Bounds on ground-state correlations in the spinless t–V model on a two-dimensional net with four-rings, hexagons and five sites per cell at n = 1/2

Spinless fermions move on an infinite two-dimensional lattice with sites A, B, C, D and E in each cell. Each cell's bonds, with the far end's cell offset in brackets, are of four types:
  α: A–D, C–D
  β: A–E, C–E
  γ: B–E, B–E(1,0)
  δ: E–E(1,1)
Coordination numbers are 2 for A, B, C and D, and 6 for E.

  H = Σ_bonds [−t T_ij + V q_i q_j],

with T_ij = c†_i c_j + h.c. and q_i = n_i − ½. Here t = 1 and V = 1. There are n = 1/2 fermions per site, or 5/2 per cell, and e is the ground-state energy per site. What can be proved about ⟨q(A00) q(D00)⟩ and ⟨T(B00,E00)⟩ and about other local means, in any ground state averaged over the translations and point symmetries of H? Sites are named by position, so B10 is site B of cell (1,0).

Bounds and proved ranges are rounded outwards (lower ends down, upper ends up). Percentages and ratios come from the printed numbers.

Averaging also over the particle–hole symmetry changes none of the means bounded here. The state's expectation values (moments) have the given density, and obey four more kinds of constraint. Minimizing and maximizing a mean over all symmetric moments that do so is a semidefinite program, whose dual certifies the range.

Positivity: ⟨O†O⟩ ≥ 0 for every O on one bond, and for all linear combinations of the following. Operators are taken from windows: those of radius 0 to 3, counted in bonds, around the sites B00 E00 hold 2, 8, 25 and 52 sites. The largest supplies c_i. That of radius 2 supplies n_i; c†_i c_j; c_i c_j; q_i c_j. Here a pair i, j is a bond. Adjoints are included. Positivity is also imposed for all O on the sites B00 A10 B10 C10 D10 E10 E21. These involve 799 moments and give e ≥ −0.7731.

Energy: a ground state lies below every trial state. Uncorrelated sites, filled at random, have energy 0. A Hartree–Fock state in a doubled cell (densities that differ by up to 0.65 on equivalent sites) gives e ≤ −0.7582. Separate strips holding 13/14 of the bonds, in matrix-product states of bond dimension 50, give e ≤ −0.7475. So the moments' energy is held below −0.7582.

Stationarity: ⟨[H, O]⟩ = 0 for every number-conserving O. A search among O of low degree gave 24 independent equations with no new moments, raising the bound to −0.7717. Examples follow.
O = q_k c†_i c_j − h.c., with i = D00, j = A00, k = C00, gives after merging equivalent terms
  −2⟨q(A00) q(C00)⟩ + 0.25⟨T(A00,D00)⟩ + 2⟨q(A00) q(D00)⟩ − ⟨q(D00) T(A00,C00)⟩ + ⟨q(A00) T(D00,E00)⟩ − ⟨q(A00) q(E00) T(C00,D00)⟩ − 0.5⟨T(A00,C00) T(D00,E00)⟩ = 0.
Without stationarity, the moments found at the lowest and highest ⟨q(A00) q(D00)⟩ make it −0.28 and 0.25.
O = q_k c†_i c_j − h.c., with i = A00, j = E00, k = D00, gives after merging equivalent terms
  2⟨q(A00) q(D00)⟩ + 0.25⟨T(A00,E00)⟩ − 2⟨q(D00) q(E00)⟩ + 2⟨q(D00) T(A00,B00)⟩ + ⟨q(D00) T(A00,C00)⟩ − ⟨q(A00) T(D00,E00)⟩ + 2⟨q(D00) T(A00,E11)⟩ − 2⟨q(B00) q(D00) T(A00,E00)⟩ − ⟨q(A00) q(D00) T(C00,E00)⟩ − 0.5⟨T(A00,C00) T(D00,E00)⟩ − 2⟨q(D00) q(E11) T(A00,E00)⟩ = 0.
Without stationarity, the moments found at the lowest and highest ⟨q(A00) q(D00)⟩ make it −0.11 and 0.14.
O = q_k c†_i c_j − h.c., with i = E00, j = A00, k = C00, gives after merging equivalent terms
  −2⟨q(A00) q(C00)⟩ + 0.25⟨T(A00,E00)⟩ + 2⟨q(A00) q(E00)⟩ − 2⟨q(A00) T(B00,C00)⟩ − ⟨q(E00) T(A00,C00)⟩ + ⟨q(A00) T(D00,E00)⟩ − 2⟨q(A00) T(C00,E11)⟩ + 2⟨q(A00) q(B00) T(C00,E00)⟩ − ⟨q(A00) q(D00) T(C00,E00)⟩ − 0.5⟨T(A00,C00) T(D00,E00)⟩ + 2⟨q(A00) q(E11) T(C00,E00)⟩ = 0.
Without stationarity, the moments found at the lowest and highest ⟨q(A00) q(D00)⟩ make it −0.11 and 0.04.

Stability: the state is a ground state of H − μN for some chemical potential μ, so ⟨O†[H − μN, O]⟩ ≥ 0. This is imposed for linear combinations of one-site operators from the window of radius 2. Particle–hole symmetry allows μ = 0, so they may add or remove particles. For Hermitian O it is the sum rule ⟨[O, [H, O]]⟩ ≥ 0:
  O = q(A00) gives ⟨T(A00,D00)⟩ + ⟨T(A00,E00)⟩ ≥ 0.

The table has the proved ranges as constraints are added, and then as some are weakened again.
constraints | ⟨q(A00) q(D00)⟩ | ⟨T(B00,E00)⟩ | seconds
single bonds and energy | −0.2500 to 0.2500 | −1.000 to 1.000 | <0.1
positivity and energy | −0.1867 to −0.1018 | 0.341 to 0.578 | 3
+ stationarity | −0.1628 to −0.1244 | 0.376 to 0.557 | 3
+ stability | −0.1628 to −0.1244 | 0.376 to 0.557 | 3
no energy ceiling | −0.1673 to −0.0858 | 0.037 to 0.578 | 3
no energy ceiling and no stability | −0.1677 to 0.2500 | −0.577 to 0.596 | 2
For ⟨q(A00) q(D00)⟩, stationarity narrows the range by 55%. With no ceiling it is 2.1 times as wide, and there stability cuts 80% of the range. For ⟨T(B00,E00)⟩, stationarity narrows the range by 24%. With no ceiling it is 3.0 times as wide, and there stability cuts 54% of the range.

With all constraints, the proved ranges are these, beside uncertified values.
mean | bonds apart | proved range | best trial state
⟨T(B00,E00)⟩ | 1 | 0.376 to 0.557 | 0.464
⟨T(A00,D00)⟩ | 1 | 0.579 to 0.647 | 0.622
⟨T(E00,E11)⟩ | 1 | 0.113 to 0.347 | 0.247
⟨T(A00,E00)⟩ | 1 | 0.225 to 0.307 | 0.268
⟨q(A00) q(D00)⟩ | 1 | −0.1628 to −0.1244 | −0.1534
⟨q(E00) q(E11)⟩ | 1 | −0.137 to −0.001 | −0.074
⟨q(B00) q(E00)⟩ | 1 | −0.170 to −0.092 | −0.132
⟨q(A00) q(E00)⟩ | 1 | −0.126 to −0.045 | −0.095
⟨q(E00) q(B01)⟩ | 2 | −0.052 to 0.140 | 0.078
⟨q(A00) q(E11)⟩ | 2 | −0.051 to 0.112 | 0.077
⟨q(B00) q(B10)⟩ | 2 | −0.041 to 0.179 | 0.101
⟨q(A00) q(C00)⟩ | 2 | 0.042 to 0.081 | 0.068
⟨q(A00) q(B00)⟩ | 2 | −0.001 to 0.137 | 0.103
⟨q(D00) q(E00)⟩ | 2 | 0.020 to 0.064 | 0.038
⟨q(E00) q(E22)⟩ | 2 | −0.097 to 0.135 | 0.059
⟨q(E00) q(E10)⟩ | 2 | −0.044 to 0.119 | 0.058

The ranges prove, for instance, ⟨T(B00,E00)⟩ > ⟨T(E00,E11)⟩, ⟨T(B00,E00)⟩ > ⟨T(A00,E00)⟩, ⟨T(A00,D00)⟩ > ⟨T(B00,E00)⟩ and ⟨T(A00,D00)⟩ > ⟨T(E00,E11)⟩. The energy itself is known to 1.8% of the 0.7582 gained over the uncorrelated sites: −0.7717 ≤ e ≤ −0.7582.